Which operators carry a lower bound: two O–O σ bonds and two lone pairs of trioxidane with its O1–O2–O3 angle at 95°

Trioxidane (H₂O₃, SMILES OOO, with its heavy atoms numbered from the left), with its O1–O2–O3 angle set to 95°. Bond lengths in Å: O1–O2, O2–O3 1.39. We keep 8 electrons in 6 atom-centred combinations of RHF/def2-SVP orbitals, and freeze the other 18. They are 1 = sp(O1→O2), 2 = sp(O2→O1), 3 = sp(O2→O3), 4 = sp(O3→O2), 5 = sp(O1), 6 = p(O1).

Let a_p and b_p remove an up and a down electron from orbital p, and E_pq = a_p†a_q + b_p†b_q. Then H = Σ h_pq E_pq + ½ Σ (pq|rs) (E_pq E_rs − δ_qr E_ps) is defined by these rounded integrals, with h_pq = h_qp and (pq|rs) = (qp|rs) = (rs|pq). Any others are set to zero. That can drop small repulsion integrals, apart from their mean field, which we add to h. With that and the rounding, this H is only a model of the active space. Energies are in millihartree.
h11 = −4865, h22 = −4120, h33 = −3891, h44 = −3053, h55 = −4755, h66 = −4470, h12 = −429, h13 = −51, h14 = −40, h15 = −317, h16 = −31, h23 = −264, h24 = −94, h25 = −96, h26 = −23, h34 = −432, h35 = 3, h36 = −75, h45 = −11, h46 = −20, h56 = −29
(11|11) = 950, (11|22) = 518, (11|33) = 410, (11|44) = 293, (11|55) = 743, (11|66) = 763, (22|22) = 985, (22|33) = 822, (22|44) = 410, (22|55) = 382, (22|66) = 408, (33|33) = 986, (33|44) = 519, (33|55) = 322, (33|66) = 344, (44|44) = 955, (44|55) = 254, (44|66) = 271, (55|55) = 902, (55|66) = 735, (66|66) = 798
(12|12) = 15, (15|15) = 83, (16|16) = 57, (23|23) = 71, (34|34) = 15, (56|56) = 104
(11|12) = 17, (11|15) = 67, (11|23) = 25, (11|24) = 7, (11|25) = 8, (11|46) = 6, (22|12) = 17, (22|13) = 6, (22|15) = 57, (22|23) = 34, (22|24) = 6, (22|25) = −38, (22|34) = −6, (33|13) = 7, (33|15) = 41, (33|16) = 8, (33|23) = 35, (33|25) = −34, (33|26) = 7, (33|34) = 16, (33|36) = −15, (33|56) = 7, (44|13) = 8, (44|15) = 20, (44|16) = 15, (44|23) = 25, (44|25) = −10, (44|26) = 9, (44|34) = 15, (44|45) = −12, (44|56) = 20, (55|12) = −11, (55|13) = −6, (55|23) = 16, (55|24) = 6, (55|25) = 21, (55|45) = 6, (66|13) = −6, (66|15) = 21, (66|23) = 17, (66|24) = 6, (66|25) = 12
(12|15) = 13, (12|23) = 7, (15|25) = −9, (16|23) = 10, (16|56) = 31, (23|34) = 7, (23|56) = 8

E₀ is the lowest energy of this finite-basis H for 8 electrons with total spin 0. ⟨H⟩ is linear in the moments γ_pq = ⟨E_pq⟩ and Γ(pq|rs) = ⟨E_pq E_rs⟩ − δ_qr γ_ps, the spin-free one- and two-electron reduced density matrices (RDMs). As H is real, we can take the state to be real, with γ_pq = γ_qp and Γ(pq|rs) = Γ(rs|pq) = Γ(qp|sr). Minimizing ⟨H⟩ over all values of the moments that meet a chosen set of necessary conditions is a semidefinite program, and gives a lower bound (the variational 2-RDM method, or bootstrap).

Our operators are the excitations E_pq, the triplet excitations M_pq = √6 b_p†a_q, the singlet pairs S_pq = b_q a_p + b_p a_q, the triplet pairs T_pq = √6 a_q a_p, the hole pairs S† and T†, and c_p = √2 a_p and c†. The square roots only clear fractions. Averaging a state over all directions of its spin leaves γ and Γ unchanged, so we always do so, for trial states too. Then γ and Γ determine the averages of our operators' products. Normal ordering gives
⟨E_pq†E_rs⟩ = δ_pr γ_qs + Γ(qp|rs)
⟨M_pq†M_rs⟩ = 3δ_pr γ_qs − Γ(qp|rs) − 2Γ(qs|rp)
⟨S_pq†S_rs⟩ = Γ(pr|qs) + Γ(ps|qr)
⟨T_pq†T_rs⟩ = Γ(pr|qs) − Γ(ps|qr)
For holes, add 2δ_pq w_rs + 2δ_rs w_pq − δ_ps w_rq − δ_rq w_ps to each Γ(pq|rs), where w = δ − γ.

The N-representability conditions that we impose are:
- Sum rules, two for the number of electrons and one for the total spin: R = Σ γ_pp − 8, R_pq = Σ_r Γ(pq|rr) − 7γ_pq and V_pq = Σ_r Γ(pr|rq) + 2γ_pq are zero.
- Box bounds: 0 ≤ γ_pp ≤ 2, 0 ≤ Γ(pp|qq) ≤ 4, and any other γ is within ±1 and Γ within ±2.
- ⟨A†A⟩ ≥ 0 for each single operator A above.
- The square O†O has ⟨O†O⟩ ≥ 0 for every real combination O of the operators in a chosen basis, so that their moment matrix ⟨A†B⟩ is positive semidefinite. It has a block for each type of operator, and the constant 1 counts as type E. Complete blocks give the P (S, T), Q (S†, T†) and G (E, M) conditions.

This H is small enough to diagonalize, so we do that first. To make a trial state, we take the main kets of the exact lowest state, and optimize and round their amplitudes. This trial state, which we don't normalize, gives an upper bound. In its kets, pq creates the singlet pair a_p†b_q† + a_q†b_p†, and pp creates a_p†b_p†.
ψ = 100|12 34 55 66⟩ + 77|12 33 55 66⟩ + 77|22 34 55 66⟩ + 73|12 44 55 66⟩ + 72|11 34 55 66⟩ + 66|22 44 55 66⟩ + 64|11 33 55 66⟩ + 54|22 33 55 66⟩ + 48|11 44 55 66⟩ − 15|11 33 46 55⟩ − 13|12 33 46 55⟩ + 10|11 36 44 55⟩ + 9|12 36 44 55⟩ − 7|22 33 46 55⟩ − 6|13 22 55 66⟩ − 6|14 22 55 66⟩ − 6|14 33 55 66⟩ − 5|11 22 34 66⟩ − 5|11 25 44 66⟩ + 5|22 36 44 55⟩ − 5|24 33 55 66⟩ − 4|11 22 34 55⟩ − 4|11 22 44 66⟩ − 4|11 25 34 66⟩ + 4|14 23 55 66⟩ − 4|15 22 33 66⟩ − 3|11 22 33 66⟩ − 3|11 22 44 55⟩ − 3|15 22 34 66⟩ − 2|11 22 33 55⟩ − 2|11 22 55 66⟩ + 2|11 23 55 66⟩ + 2|11 24 55 66⟩ + 2|11 33 45 66⟩ − 2|11 35 44 66⟩ − 2|12 35 44 66⟩ + 2|13 44 55 66⟩ + 2|23 44 55 66⟩ − 2|33 44 55 66⟩ + |12 33 45 66⟩
Its energy is U ≈ −21474.210, and its correlation energy, counted from the determinant of its most occupied natural orbitals, is 70. The orbitals hold 0.98, 1.02, 1.03, 0.99, 2.00 and 1.98 electrons. By the gap we mean U minus the lower bound, and by a gain or loss a rise or fall of the lower bound. We also use E₀ to judge our progress and decide when to stop.

We start with all 157 operators in the basis. The bound is then −21477.33, and the gap is 3.12. Adding the T1 and T2 conditions as well, ⟨O†O + OO†⟩ ≥ 0 for every cubic O, would leave 0.787. The question is which of our operators the bound needs, if we let the gap grow to a limit of about 17. Choices are made before rounding, and ties or very near ties are broken arbitrarily. Gains, losses and computed bounds follow from the rounded gaps, so a very small gain or loss shows as zero. Moments, matrix entries, weights and other diagnostics are each rounded from unrounded values, so they can disagree in the last digits, or show as zero when small. Numbers are computed in floating point unless they are called proved. Proved bounds are rounded outwards, and the windows between them come from the printed numbers, as do percentages. By the minimizer we mean the optimal moments, taken near their analytic centre if they aren't unique.

Leaving aside the smallest blocks:
block | operators | gap without it | gap with no other block
E | 37 | 84.9 | 94.4
M | 36 | 6.63 | 313
S | 21 | 3.84 | 3064
S† | 21 | 8.67 | 1624
T | 15 | 3.12 | 4269
T† | 15 | 4.45 | 3543

The dual solution is a certificate: it writes ⟨H⟩ as the bound plus nonnegative terms, such as weighted squares. A term's slack is its value in ψ, so the slacks add up to the gap and show where the bound, or ψ, falls short. In a tight certificate, an operator's square can therefore have a large weight only if the operator nearly annihilates ψ. A certificate's split into squares isn't unique, so squares that we quote in different places can come from different splits.

These are some of the certificate's main squares:
weight | operator | slack
454 | E44 + 0.31 E34 − 0.3 E43 − 1.43 + … | 0.57
369 | E33 + 0.56 E22 − 0.35 E34 − 1.67 + … | 0.38
111 | M52 − 0.53 M51 + 0.45 M22 + 0.3 M12 + … | 0.05
100 | E22 − 0.75 E11 + 0.68 E12 − 0.62 E21 + … | 0.57
33 | M11 − 0.81 M12 + 0.71 M21 − 0.61 M51 + … | 0.17
29 | M34 − 0.93 M43 − 0.87 M33 + 0.61 M44 + … | 0.15
The operator E33 − E34 takes an electron from the antibonding combination of sp(O2→O3) and sp(O3→O2), φ3 − φ4 (where φ_p is orbital p), which holds only 0.06 electrons. So its square averages to only 0.13 in ψ, against 1.4 for E33 alone.
The operator M22 + M12 puts an electron into the bonding combination of sp(O2→O1) and sp(O1→O2), φ2 + φ1, which already holds 1.96 electrons. So its square averages to only 0.11 in ψ, against 1.9 for M22 alone.
The operator E22 − E21 takes an electron from the antibonding combination of sp(O2→O1) and sp(O1→O2), φ2 − φ1, which holds only 0.05 electrons. So its square averages to only 0.12 in ψ, against 1.4 for E22 alone.

Losses from leaving out sum rules instead: the R_pp → 0.00; the other R_pq → 0.00; the spin rules → 0.12; all but R → 0.42.

We first remove the whole of blocks T, c and c†, which leaves a gap of 3.12. We then try removing each operator in turn, and drop E53, E55, E56, M26, M32, M45, M54, M55, M56, M63, M65, S15, S16, S26, S35, S45, S56, T45† and T46†, which add little. That leaves a gap of 3.20. From here we remove one operator at a time. Removing an operator is like adding an infinite ε to its diagonal entry in the moment matrix. As ε grows, the bound falls at the rate Z, the operator's diagonal entry in the certificate's Gram matrix. But Z shrinks as other operators take over, at first over the range r = −Z/(dZ/dε). So Zr is a rough guide to the loss. It is usually too low, and far too low if the others can't take over fully. One extra solve gives Z and r for every operator, from the interior-point solver's Hessian on the central path at a barrier weight of gap/200. The first time, we try every removal by solving again. After that we try the four with the least Zr, five at random, and those that lost least when last tried. We take the one that loses least, and the tables show it with a random sample of the others that we tried.

Next we remove these, with the gap after each: S23 → 3.21; S14 → 3.21; S13 → 3.21; M15 → 3.22; M13 → 3.23; M42 → 3.24; E15 → 3.25; S46 → 3.26; E65 → 3.28; M53 → 3.28; M61 → 3.30; M16 → 3.30; M62 → 3.31; E16 → 3.34; M35 → 3.36; M66 → 3.38; S44 → 3.41; M14 → 3.44; E35 → 3.48; M64 → 3.52; S55 → 3.57; M22 → 3.62.

With 89 operators left, the gap is 3.62. We try 14 removals, and show 8.
operator | Z | r | Zr | loss
E42 | 8.0 | 0.046 | 0.37 | 0.59
E54 | 17 | 0.0019 | 0.032 | 0.19
E62 | 14 | 0.0031 | 0.043 | 0.12
M51 | 41 | 0.0017 | 0.070 | 0.06
M52 | 17 | 0.0034 | 0.058 | 0.08
S25 | 0.11 | 0.53 | 0.058 | 0.08
S66 | 0.022 | 2.2 | 0.048 | 0.06
S15† | 211 | 0.0016 | 0.34 | 124.3
We remove S66, which takes a singlet pair from p(O1).

With 88 operators left, the gap is 3.68. We try 12 removals, and show 7.
operator | Z | r | Zr | loss
E24 | 15 | 0.034 | 0.51 | 0.61
E62 | 15 | 0.0031 | 0.047 | 0.12
E66 | 14 | 0.0029 | 0.041 | 0.09
M24 | 0.37 | 0.15 | 0.056 | 0.07
M51 | 42 | 0.0017 | 0.071 | 0.06
M52 | 18 | 0.0034 | 0.061 | 0.08
T35† | 11 | 0.0053 | 0.058 | 0.29
We remove M51, which moves an electron from sp(O1→O2) to sp(O1) and flips its spin.
The new minimizer has this moment matrix. For A = M51, B = M52, C = M12 and D = M25,
⟨A†A⟩ = 3γ11 − 2Γ(11|55) − Γ(15|51) = 0.0104
⟨A†B⟩ = 3γ12 − 2Γ(12|55) − Γ(15|52) = −0.00005, ⟨B†B⟩ = 3γ22 − 2Γ(22|55) − Γ(25|52) = 0.0080
⟨A†C⟩ = −3Γ(12|15) = −0.0632, ⟨B†C⟩ = −Γ(12|25) − 2Γ(15|22) = 0.0294, ⟨C†C⟩ = 3γ22 − 2Γ(11|22) − Γ(12|21) = 1.17
⟨A†D⟩ = −3Γ(15|25) = −0.1088, ⟨B†D⟩ = −3Γ(25|25) = 0.080, ⟨C†D⟩ = −3Γ(12|52) = −0.04, ⟨D†D⟩ = 3γ55 − 2Γ(22|55) − Γ(25|52) = 2.93
So O = A − 0.8B + 0.08C + 0.06D has ⟨O†O⟩ = −0.0014, against 0.0012 in ψ.

Next we remove these, with the gap after each: M52 → 3.77; E66 → 3.84; M36 → 3.91; E45 → 3.99.

With 83 operators left, the gap is 3.99. We try 10 removals, and show 8.
operator | Z | r | Zr | loss
E13 | 12 | 0.038 | 0.46 | 0.63
E43 | 81 | 0.10 | 8.1 | 6.34
E62 | 13 | 0.0031 | 0.040 | 0.07
E64 | 12 | 0.0046 | 0.055 | 0.22
M46 | 0.12 | 0.54 | 0.065 | 0.09
S14† | 8.8 | 0.014 | 0.12 | 0.17
S25† | 71 | 0.0021 | 0.15 | 8.58
S66† | 163 | 0.055 | 9.0 | 446
We remove E62, which moves an electron from sp(O2→O1) to p(O1).
The new minimizer has Γ(16|62) = −0.944 (−0.948 in ψ; coefficient 0 in ⟨H⟩). For A = E62, B = E61, C = E64 and D = E26,
⟨A†A⟩ = γ22 + Γ(26|62) = 0.00908
⟨A†B⟩ = γ12 + Γ(16|62) = 0.01027, ⟨B†B⟩ = γ11 + Γ(16|61) = 0.01570
⟨A†C⟩ = γ24 + Γ(26|64) = 0.0033, ⟨B†C⟩ = γ14 + Γ(16|64) = −0.0027, ⟨C†C⟩ = γ44 + Γ(46|64) = 0.037
⟨A†D⟩ = Γ(26|26) = −0.0240, ⟨B†D⟩ = Γ(16|26) = 0.0323, ⟨C†D⟩ = Γ(26|46) = 0.000, ⟨D†D⟩ = γ66 + Γ(26|62) = 0.96
So O = A − 0.8B − 0.1C + 0.05D has ⟨O†O⟩ = −0.00061, against 0.0010 in ψ.

Next we remove S25, which leaves a gap of 4.14.

With 81 operators left, the gap is 4.14. We try 12 removals, and show 7.
operator | Z | r | Zr | loss
E54 | 26 | 0.0026 | 0.068 | 0.16
E64 | 13 | 0.0049 | 0.064 | 0.29
M31 | 0.66 | 0.11 | 0.073 | 0.11
M41 | 0.51 | 0.15 | 0.077 | 0.13
M46 | 0.12 | 0.56 | 0.067 | 0.10
S36 | 0.46 | 0.35 | 0.16 | 0.29
S46† | 26 | 0.0086 | 0.22 | 0.45
We remove M46, which moves an electron from p(O1) to sp(O3→O2) and flips its spin.

Next we remove these, with the gap after each: S11 → 4.34; M41 → 4.45.

With 78 operators left, the gap is 4.45. We try 10 removals, and show 7.
operator | Z | r | Zr | loss
E63 | 14 | 0.0045 | 0.063 | 0.61
E64 | 14 | 0.0044 | 0.062 | 0.30
M24 | 0.44 | 0.15 | 0.066 | 0.10
M31 | 0.094 | 0.87 | 0.082 | 0.11
S35† | 78 | 0.0053 | 0.41 | 1.15
S44† | 29 | 0.0091 | 0.26 | 0.68
S46† | 29 | 0.0086 | 0.25 | 0.49
We remove M24, which moves an electron from sp(O3→O2) to sp(O2→O1) and flips its spin.

Next we remove M31, which leaves a gap of 4.68.

With 76 operators left, the gap is 4.68. We try 16 removals, and show 8.
operator | Z | r | Zr | loss
1 | 654 | 0.00092 | 0.60 | 0.96
E51 | 110 | 0.0012 | 0.13 | 0.26
E61 | 17 | 0.0038 | 0.065 | 0.37
E64 | 16 | 0.0042 | 0.067 | 0.32
M33 | 20 | 0.020 | 0.40 | 0.53
S36 | 0.62 | 0.30 | 0.19 | 0.33
T14† | 1.4 | 0.064 | 0.090 | 0.14
T23† | 2.4 | 0.058 | 0.14 | 0.25
We remove T14†, which puts a triplet pair into sp(O1→O2) and sp(O3→O2).
The new minimizer has γ44 = 0.996 (0.990 in ψ) and γ45 = 0.028 (0.016 in ψ; coefficient −22 in ⟨H⟩, counting every term with this moment). For A = T34†, B = T15†, C = T24† and D = T14†,
⟨A†A⟩ = 6 − 3γ33 − 3γ44 + Γ(33|44) − Γ(34|43) = 0.0043
⟨A†B⟩ = Γ(13|54) − Γ(14|53) = −0.00177, ⟨B†B⟩ = 6 − 3γ11 − 3γ55 + Γ(11|55) − Γ(15|51) = 0.0008
⟨A†C⟩ = −3γ23 + Γ(23|44) − Γ(24|43) = −0.0764, ⟨B†C⟩ = Γ(12|54) − Γ(14|52) = 0.0344, ⟨C†C⟩ = 6 − 3γ22 − 3γ44 + Γ(22|44) − Γ(24|42) = 1.470
⟨A†D⟩ = −3γ13 + Γ(13|44) − Γ(14|43) = 0.0643, ⟨B†D⟩ = −3γ45 + Γ(11|45) − Γ(14|51) = −0.0410, ⟨C†D⟩ = −3γ12 + Γ(12|44) − Γ(14|42) = −1.437, ⟨D†D⟩ = 6 − 3γ11 − 3γ44 + Γ(11|44) − Γ(14|41) = 1.529
So O = A + 0.9B + 0.16C + 0.14D has ⟨O†O⟩ = −0.0019, against 0.0022 in ψ.

With 75 operators left, the gap is 4.82. We try 20 removals, and show 7.
operator | Z | r | Zr | loss
E13 | 13 | 0.039 | 0.51 | 0.96
E34 | 82 | 0.12 | 10 | 7.17
E46 | 1.5 | 0.074 | 0.11 | 0.15
E54 | 30 | 0.0029 | 0.087 | 0.15
S45† | 69 | 0.0034 | 0.23 | 0.53
S55† | 257 | 0.021 | 5.4 | 373
S56† | 252 | 0.00042 | 0.11 | 1.17
We remove E54, which moves an electron from sp(O3→O2) to sp(O1).
The new minimizer has Γ(25|54) = 0.011 (−0.004 in ψ; coefficient 0 in ⟨H⟩), γ22 = 1.021, γ24 = 0.004, γ44 = 0.997, Γ(25|52) = −1.015 and Γ(45|54) = −0.994. For O = E54 − 0.9 E52,
⟨O†O⟩ = [γ44 + Γ(45|54)] + 0.81[γ22 + Γ(25|52)] − 1.8[γ24 + Γ(25|54)] = 0.0030 + 0.0049 − 0.0270 = −0.0191, against 0.0059 in ψ.

With 74 operators left, the gap is 4.97. We try 11 removals, and show 8.
operator | Z | r | Zr | loss
E22 | 214 | 0.014 | 3.0 | 20.25
E46 | 1.5 | 0.073 | 0.11 | 0.16
E51 | 66 | 0.0014 | 0.092 | 0.20
E63 | 18 | 0.0042 | 0.076 | 0.73
S22 | 8.0 | 0.042 | 0.34 | 0.69
S24 | 0.48 | 0.31 | 0.15 | 0.24
S34† | 42 | 0.017 | 0.71 | 3.09
T23† | 3.7 | 0.082 | 0.30 | 0.40
We remove E46, which moves an electron from p(O1) to sp(O3→O2).

Next we remove these, with the gap after each: E51 → 5.29; S24 → 5.52; S36 → 5.80; M23 → 6.07.

With 69 operators left, the gap is 6.07. We try 15 removals, and show 7.
operator | Z | r | Zr | loss
E41 | 15 | 0.015 | 0.23 | 1.25
E52 | 52 | 0.0018 | 0.094 | 6.58
E64 | 16 | 0.0064 | 0.10 | 0.32
M11 | 42 | 0.065 | 2.7 | 1.77
S22 | 8.0 | 0.029 | 0.23 | 0.17
S14† | 19 | 0.017 | 0.32 | 1.62
T23† | 4.6 | 0.10 | 0.46 | 0.70
We remove S22, which takes a singlet pair from sp(O2→O1).
The new minimizer has Γ(23|23) = −0.029 (−0.004 in ψ; coefficient 71 in ⟨H⟩) and Γ(13|23) = 0.015 (0.000 in ψ; coefficient 0 in ⟨H⟩). For A = S22, B = S12, C = S33 and D = S34,
⟨A†A⟩ = 2Γ(22|22) = 0.783
⟨A†B⟩ = 2Γ(12|22) = 0.982, ⟨B†B⟩ = Γ(11|22) + Γ(12|21) = 1.257
⟨A†C⟩ = 2Γ(23|23) = −0.057, ⟨B†C⟩ = 2Γ(13|23) = 0.030, ⟨C†C⟩ = 2Γ(33|33) = 0.806
⟨A†D⟩ = 2Γ(23|24) = 0.010, ⟨B†D⟩ = Γ(13|24) + Γ(14|23) = 0.050, ⟨C†D⟩ = 2Γ(33|34) = 0.976, ⟨D†D⟩ = Γ(33|44) + Γ(34|43) = 1.257
So O = A − 0.8B + 0.8C − 0.6D has ⟨O†O⟩ = −0.046, against 0.057 in ψ.

Next we remove these, with the gap after each: S12 → 6.24; S33 → 6.24; S34 → 6.24.

With 65 operators left, the gap is 6.24. We try 11 removals, and show 7.
operator | Z | r | Zr | loss
E52 | 55 | 0.0018 | 0.10 | 6.42
E61 | 26 | 0.0054 | 0.14 | 0.55
E64 | 13 | 0.0062 | 0.081 | 0.26
S12† | 50 | 0.044 | 2.2 | 41.0
S26† | 64 | 0.026 | 1.7 | 6.47
T15† | 58 | 0.0040 | 0.23 | 80.3
T24† | 4.5 | 0.071 | 0.32 | 0.44
We remove E64, which moves an electron from sp(O3→O2) to p(O1).

Next we remove M25, which leaves a gap of 6.82.

With 63 operators left, the gap is 6.82. We try 12 removals, and show 7.
operator | Z | r | Zr | loss
E26 | 0.83 | 0.60 | 0.50 | 0.94
E52 | 67 | 0.0020 | 0.13 | 8.09
M44 | 9.1 | 0.028 | 0.25 | 0.37
T16† | 97 | 0.016 | 1.6 | 200.8
T23† | 4.6 | 0.093 | 0.43 | 0.80
T25† | 68 | 0.0058 | 0.39 | 71.5
T34† | 139 | 0.047 | 6.5 | 2.01
We remove M44, which flips the spin in sp(O3→O2).
The new minimizer has Γ(14|32) = −0.459 (−0.471 in ψ; coefficient 0 in ⟨H⟩) and Γ(33|44) = 0.668 (0.653 in ψ). For A = M34, B = M44, C = M21 and D = M11,
⟨A†A⟩ = 3γ44 − 2Γ(33|44) − Γ(34|43) = 1.0648
⟨A†B⟩ = −3Γ(34|44) = −1.4216, ⟨B†B⟩ = 3γ44 − 3Γ(44|44) = 1.901
⟨A†C⟩ = −Γ(12|34) − 2Γ(14|32) = −0.0747, ⟨B†C⟩ = −Γ(12|44) − 2Γ(14|42) = 0.0106, ⟨C†C⟩ = 3γ11 − 2Γ(11|22) − Γ(12|21) = 1.060
⟨A†D⟩ = −Γ(11|34) − 2Γ(13|41) = 0.0055, ⟨B†D⟩ = −Γ(11|44) − 2Γ(14|41) = 0.085, ⟨C†D⟩ = −3Γ(11|12) = −1.400, ⟨D†D⟩ = 3γ11 − 3Γ(11|11) = 1.888
So O = A + 0.7B + 0.6C + 0.4D has ⟨O†O⟩ = −0.011, against 0.018 in ψ.

Next we remove these, with the gap after each: E26 → 8.04; T24† → 8.25; M12 → 9.40.

With 59 operators left, the gap is 9.40. We try 13 removals, and show 6.
operator | Z | r | Zr | loss
E13 | 17 | 0.040 | 0.68 | 1.26
E52 | 60 | 0.0029 | 0.17 | 10.86
M11 | 7.1 | 0.043 | 0.31 | 0.95
M21 | 14 | 0.027 | 0.38 | 1.53
S23† | 29 | 0.017 | 0.49 | 3.50
S44† | 21 | 0.030 | 0.63 | 1.18
We remove M11, which flips the spin in sp(O1→O2).
The new minimizer has Γ(14|32) = −0.448 (−0.471 in ψ; coefficient 0 in ⟨H⟩) and Γ(12|34) = 1.001 (0.972 in ψ; coefficient 0 in ⟨H⟩). For A = M21, B = M11, C = M34 and D = M33,
⟨A†A⟩ = 3γ11 − 2Γ(11|22) − Γ(12|21) = 1.035
⟨A†B⟩ = −3Γ(11|12) = −1.411, ⟨B†B⟩ = 3γ11 − 3Γ(11|11) = 1.901
⟨A†C⟩ = −Γ(12|34) − 2Γ(14|32) = −0.104, ⟨B†C⟩ = −Γ(11|34) − 2Γ(13|41) = 0.008, ⟨C†C⟩ = 3γ44 − 2Γ(33|44) − Γ(34|43) = 1.06
⟨A†D⟩ = −Γ(12|33) − 2Γ(13|32) = 0.012, ⟨B†D⟩ = −Γ(11|33) − 2Γ(13|31) = −0.100, ⟨C†D⟩ = 3γ34 − 3Γ(33|34) = 1.377, ⟨D†D⟩ = 3γ33 − 3Γ(33|33) = 1.87
So O = A + 0.7B + 0.6C − 0.4D has ⟨O†O⟩ = −0.061, against 0.037 in ψ.

With 58 operators left, the gap is 10.35. We try 9 removals, and show 6.
operator | Z | r | Zr | loss
E13 | 13 | 0.034 | 0.44 | 0.85
E14 | 19 | 0.012 | 0.23 | 0.57
S11† | 53 | 0.13 | 6.9 | 379
S14† | 41 | 0.031 | 1.3 | 10.84
S56† | 245 | 0.00089 | 0.22 | 37.8
T36† | 24 | 0.0083 | 0.20 | 84.2
We remove E14, which moves an electron from sp(O3→O2) to sp(O1→O2). That makes the constant matter more: its loss rises from 2.93 to 4.10.
The new minimizer has Γ(14|25) = 0.075 (0.00 in ψ; coefficient 0 in ⟨H⟩), γ22 = 1.022, γ44 = 0.997, Γ(14|41) = −0.52, Γ(14|42) = −0.487, Γ(24|25) = −0.004, Γ(24|42) = −0.47 and Γ(25|52) = −1.016. For O = E52 − 0.7 E14 − 0.6 E24,
⟨O†O⟩ = [γ22 + Γ(25|52)] + 0.49[γ44 + Γ(14|41)] + 0.36[γ44 + Γ(24|42)] − 1.4Γ(14|25) − 1.2Γ(24|25) + 0.84Γ(14|42) = 0.006 + 0.234 + 0.190 − 0.105 + 0.005 − 0.409 = −0.079, against 0.030 in ψ.

Next we remove M21, which leaves a gap of 11.91.

With 56 operators left, the gap is 11.91. We try 11 removals, and show 6.
operator | Z | r | Zr | loss
1 | 1101 | 0.0016 | 1.8 | 3.36
M34 | 8.2 | 0.071 | 0.58 | 1.10
S16† | 197 | 0.038 | 7.5 | 51.9
S56† | 233 | 0.00094 | 0.22 | 42.0
T34† | 145 | 0.045 | 6.5 | 1.91
T36† | 22 | 0.010 | 0.22 | 84.6
We remove M34, which moves an electron from sp(O3→O2) to sp(O2→O3) and flips its spin. That makes S34† matter more: its loss rises from 16.55 to 38.6.
The new minimizer has Γ(34|34) = 0.337 (0.360 in ψ; coefficient 15 in ⟨H⟩) and Γ(33|44) = 0.673 (0.653 in ψ). For A = M33, B = M43 and C = M34,
⟨A†A⟩ = 3γ33 − 3Γ(33|33) = 1.878
⟨A†B⟩ = −3Γ(33|34) = −1.466, ⟨B†B⟩ = 3γ33 − 2Γ(33|44) − Γ(34|43) = 1.144
⟨A†C⟩ = 3γ34 − 3Γ(33|34) = 1.373, ⟨B†C⟩ = −3Γ(34|34) = −1.011, ⟨C†C⟩ = 3γ44 − 2Γ(33|44) − Γ(34|43) = 1.04
So O = A + 0.8B − 0.6C has ⟨O†O⟩ = −0.038, against 0.025 in ψ.

Next we remove these, with the gap after each: M43 → 13.20; M33 → 13.20; T34† → 14.68; T23† → 16.24.

Every removal that we try now would take the gap past our limit, so we stop. A check of all the removals shows that the cheapest, of E36, would raise it to 17.88. We end with these 51 operators, for which the bound is −21490.45 and the gap is 16.24:
Complete blocks: S†
Block E: all but E14, E15, E16, E26, E35, E45, E46, E51, E53, E54, E55, E56, E62, E64, E65 and E66
Block T†: all but T14†, T23†, T24†, T34†, T45† and T46†

Losses don't add. Two operators that can stand in for each other lose more together than the sum, and two that need each other lose less. We try a random 40 of the 848 pairs that share an orbital or a block. These are the three that lose most relative to the sum, the two that lose least, and three more at random:
A | B | without A | without B | without both
1 | E22 | 3.91 | 45.2 | 93.6
E21 | S12† | 14.5 | 67.3 | 268.9
E21 | S14† | 14.5 | 43.3 | 104.2
E24 | E42 | 3.27 | 2.59 | 5.07
S11† | S66† | 386 | 462 | 743
S24† | T12† | 23.2 | 6.31 | 80.0
S25† | S26† | 109.8 | 30.0 | 167.8
S55† | T56† | 438 | 157.6 | 601

The sum-of-squares certificate for the conditions that we chose, rounded to rational numbers and verified in exact arithmetic, proves E₀ ≥ −21490.45. These are some of its main squares:
weight | operator | slack
342 | E33 + 0.67 E22 + 0.33 E12 − 1.68 + … | 1.0
321 | E44 − 0.43 E43 + 0.35 E34 − 0.76 + … | 1.3
314 | S15† + 0.15 S25† + 0.13 S12† + 0.12 S11† + … | 0.1
133 | E22 − 0.6 E21 + 0.47 E12 − 0.58 + … | 0.8
47 | T26† + 0.87 T35† − 0.25 T13† − 0.04 T36† | 0.6
45 | E32 − 0.49 E31 + 0.43 E23 + 0.41 E42 + … | 1.2
The operator E44 − E43 takes an electron from the antibonding combination of sp(O3→O2) and sp(O2→O3), φ4 − φ3, which holds only 0.06 electrons. So its square averages to only 0.13 in ψ, against 1.4 for E44 alone.

With the trial state, we have proved −21490.45 ≤ E₀ ≤ −21474.21, a window of 16.24, or 23% of ψ's correlation energy. Our earlier diagonalization gave E₀ ≈ −21474.97, so the lower bound is off by 15.48 and the upper by 0.76.